Consistent marginals for a spin-(½, ½, ½, 1) Heisenberg strip with four sites, one square and one pentagon per cell

Each cell n ∈ ℤ has spins aₙ, bₙ, cₙ and dₙ of lengths ½, ½, ½ and 1 (ħ = 1), and

H = Σₙ [aₙ·cₙ + cₙ·bₙ₊₁ + aₙ·dₙ + dₙ·bₙ₊₁ + bₙ·aₙ₊₁ + cₙ·cₙ₊₁].

Bound the ground-state energy per cell, e, by requiring a cluster's density matrix to look translation invariant.

Gaps and percentages come from the printed, rounded numbers, unless stated otherwise.

On the consecutive sites b₁, c₁, d₁, a₂, b₂, c₂, d₂ (written b₁…d₂), sharing each term equally among its copies gives

K = a₂·c₂ + c₁·b₂ + a₂·d₂ + d₁·b₂ + b₁·a₂ + c₁·c₂,

whose translates add up to H. The lowest sectors of K begin at −3.2443 for total spin ½ (19 multiplets), −3.191 for 3/2 (24) and −2.606 for 5/2 (16). So e ≥ −3.245 (bounds are verified and rounded outwards). Averaged over translations, the true state has the same reduced density matrix (marginal) on b₁c₁d₁ and b₂c₂d₂, and minimizing ⟨K⟩ under that condition raises the bound to −3.085. To see what matters, each row below requires one more operator to have the same mean on all its copies in the cluster. Each was picked for its gain and simplicity, from up to 13 tried at that step.

operator | copies' means in the previous optimal density matrix | e ≥ | part of the full gain so far
bₙ·cₙ | −0.19, 0.18 | −3.091 | 96%
bₙ·dₙ | 0.31, −0.09 | −3.088 | 98%

The multipliers of these conditions add terms that cancel between translates. Rounded, they give the certificate

K′ = a₂·c₂ + c₁·b₂ + a₂·d₂ + d₁·b₂ + b₁·a₂ + c₁·c₂ − 0.75 b₁·c₁ + 0.75 b₂·c₂.

The multiplier of bₙ·dₙ rounds to zero. The lowest sectors of K′ begin at −3.082 for total spin ½, −3.091 for 3/2 and −2.828 for 5/2. So e ≥ −3.091. The last row's −3.088 uses the multipliers before rounding, and the full −3.085 uses all the conditions, in separate certificates.

On b₁…a₃, equal shares give −3.173, and equal marginals on b₁…a₂ and b₂…a₃ give −3.015.

operator | copies' means in the previous optimal density matrix | e ≥ | part of the full gain so far | lost if only this row is dropped (from unrounded values)
bₙ·cₙ | −0.19, 0.19 | −3.055 | 75% | 24%
cₙ·aₙ₊₁ | 0.12, −0.06 | −3.022 | 96% | 25%
dₙ·aₙ₊₁ | −0.11, 0.37 | −3.015 | 100% | 5%

Rounded, the multipliers of these conditions give

K″ = a₂·c₂ + c₁·b₂ + a₂·d₂ + d₁·b₂ + 0.5 b₁·a₂ + 0.5 b₂·a₃ + c₁·c₂ − 0.4 b₁·c₁ + 0.4 b₂·c₂ + 0.4 c₁·a₂ − 0.4 c₂·a₃.

The multiplier of dₙ·aₙ₊₁ rounds to zero. The lowest sectors of K″ begin at −3.000 for total spin 0, −3.000 for 1 and −3.0223 for 2. So e ≥ −3.023. The last row's −3.015 uses the multipliers before rounding, in a separate certificate.

Matrix-product states of bond dimension χ give e ≤ −2.130 (χ = 2), −2.603 (χ = 4), −2.715 (χ = 8), −2.759 (χ = 16) and −2.772 (χ = 32). The best product state found has −1.800, so the correlation energy is about 0.972. The table's three lower bounds impose no condition, equal means for the terms of H, and equal marginals. The gap from the third to −2.772 is given relative to the correlation energy.

best cluster tried of each length | states | no condition | terms of H | marginals | gap | time
b₁…d₂ | 288 | −3.245 | −3.245 | −3.085 | 32% | 0.2 s
b₁…a₃ | 576 | −3.173 | −3.173 | −3.015 | 25% | 0.3 s
c₁…c₃ | 1152 | −3.138 | −2.992 | −2.932 | 16% | 0.5 s
c₁…d₃ | 3456 | −2.965 | −2.899 | −2.843 | 7.3% | 2 s
a₁…c₃ | 4608 | −3.012 | −2.936 | −2.841 | 7.1% | 5 s

Hence −2.841 ≤ e ≤ −2.772. The lower bound comes from the marginals on a₁…c₃, by a separate certificate that is not printed. On a₁…c₃, operators outside H close 58% of the gap left at −2.936.

uncertified mean | optimum on 7 spins | on 11 | trial state
aₙ·cₙ | −0.119 | −0.222 | −0.271
cₙ·bₙ₊₁ | −0.104 | −0.226 | −0.271
aₙ·dₙ | −0.862 | −0.910 | −0.899
dₙ·bₙ₊₁ | −0.986 | −0.904 | −0.900
bₙ·aₙ₊₁ | −0.326 | −0.200 | −0.123
cₙ·cₙ₊₁ | −0.687 | −0.378 | −0.309
bₙ·cₙ | 0.076 | 0.071 | 0.085
bₙ·dₙ | 0.033 | 0.054 | 0.083

The optimum has entropy 2.58 bits on b₁…d₂ but 3.52 on b₁c₁d₁, a drop that no translation-invariant state can have. On a₁…c₃ the drop is 0.76 bits.